Bazley's matrices for the lowest S state of two particles of masses 2 and 1 around a charge 20

In the continuum, with a fixed nucleus, in units of 1/20 bohr and 400 hartree,
H = p₁²/4 + p₂²/2 − 1/r₁ − 1/r₂ + 1/(20r₁₂).
Bound E, the bottom of the spectrum with L = 0 and even parity.

Final and intermediate bounds are rounded outwards (lower ones down, upper ones up), with their coefficients rounded in the safe direction. Gaps come from the printed bounds.

1. No repulsion. The lowest S levels Eₖ are −3/2 (1s1s), −9/8 (1s2s), −19/18 (1s3s) and −33/32 (1s4s), with the continuum at −1, so E ≥ −1.5. The radial functions, before normalizing, are
1s of particle 1: e^(−2r); 1s of particle 2: e^(−r); 2s of particle 2: (2 − r)e^(−r/2); 3s of particle 2: (27 − 18r + 2r²)e^(−r/3).

2. The matrix B of r₁₂. With x < y the two radii, r₁₂'s Legendre series contains (x²/(3y) + y)P₀. Call the radial integrals Dₖ. For example, particle 1's 1s cloud, spherically averaged, lies at a mean distance r + 1/(4r) − (1/(4r) + 1/4)e^(−4r) from a point at radius r.
B₁₁ = D₀ = 185/108
B₁₂ = D₀ ≈ −0.518977
B₂₂ = D₀ = 6.05816
B₁₃ = D₀ ≈ −0.223351
B₂₃ = D₀ ≈ −1.83543
B₃₃ = D₀ ≈ 13.5265

3. Projecting the repulsion. On any span of these states, 1/(20r₁₂) ≥ B⁻¹/20 by Cauchy–Schwarz, while states outside it keep at least the next bare level. With 1s1s alone, B₁₁ ≤ 1.7130 gives E ≥ min(−3/2 + 1/(20·1.7130), −9/8) = −5039/3426 ≥ −1.47082.
For more states, let M = 20B + diag(1/(Eₖ − e)). By Sylvester's law of inertia, the projected operator has as many levels below e as there are Eₖ < e, less the number of M's negative pivots. Each M below comes from the rounded B, and its pivots have the same signs with the exact B.
With 1s2s added, at e = −1.47006, above one bare level, M ≈ [0.85913, −10.379540; −10.379540, 124.06125] has pivots 0.86, −1.34. So E ≥ −1.47006.
With 1s3s added, at e = −1.46986, above one bare level, M ≈ [1.08076, −10.379540, −4.467020; −10.379540, 124.06293, −36.70860; −4.467020, −36.70860, 272.9437] has pivots 1.08, 24.4, −5.49. So E ≥ −1.46986.
Likewise, at e = −1.11613, above two bare levels, M ≈ [31.65421, −10.379540, −4.467020; −10.379540, 8.42363, −36.70860; −4.467020, −36.70860, 287.0386] has pivots 31.7, 5.02, −3.86, so the second S level is at least −1.11613.

4. A trial state. Couple the orbitals e^(−2r) (s) and e^(−r) (s), which have ⟨p²⟩ = 4 and 1, and ⟨1/r⟩ = 2 and 1.
The first has the potential 1/r − (1/r + 2)e^(−4r), which over the second's radial density 4r²e^(−2r) gives F⁰ ≈ 1 − 0.111111 − 0.074074 = 0.814815.
Multiplying the exponents by t gives ⟨H⟩ ≤ 1.5t² − 2.959259t, whose minimum at t ≈ 0.9864 proves E ≤ −1.45953.

Result: −1.46986 ≤ E ≤ −1.45953. Relative to the trial energy's rise above step 1, 0.04047, the gaps are 27.9% (one state), 26.0% (two states) and 25.5% (three states). A large basis gives −1.45988 (uncertified), 0.00998 above the lower bound and 0.00035 below the upper. Removing the outer particle within this sector takes between 183.8 and 188.0 hartrees.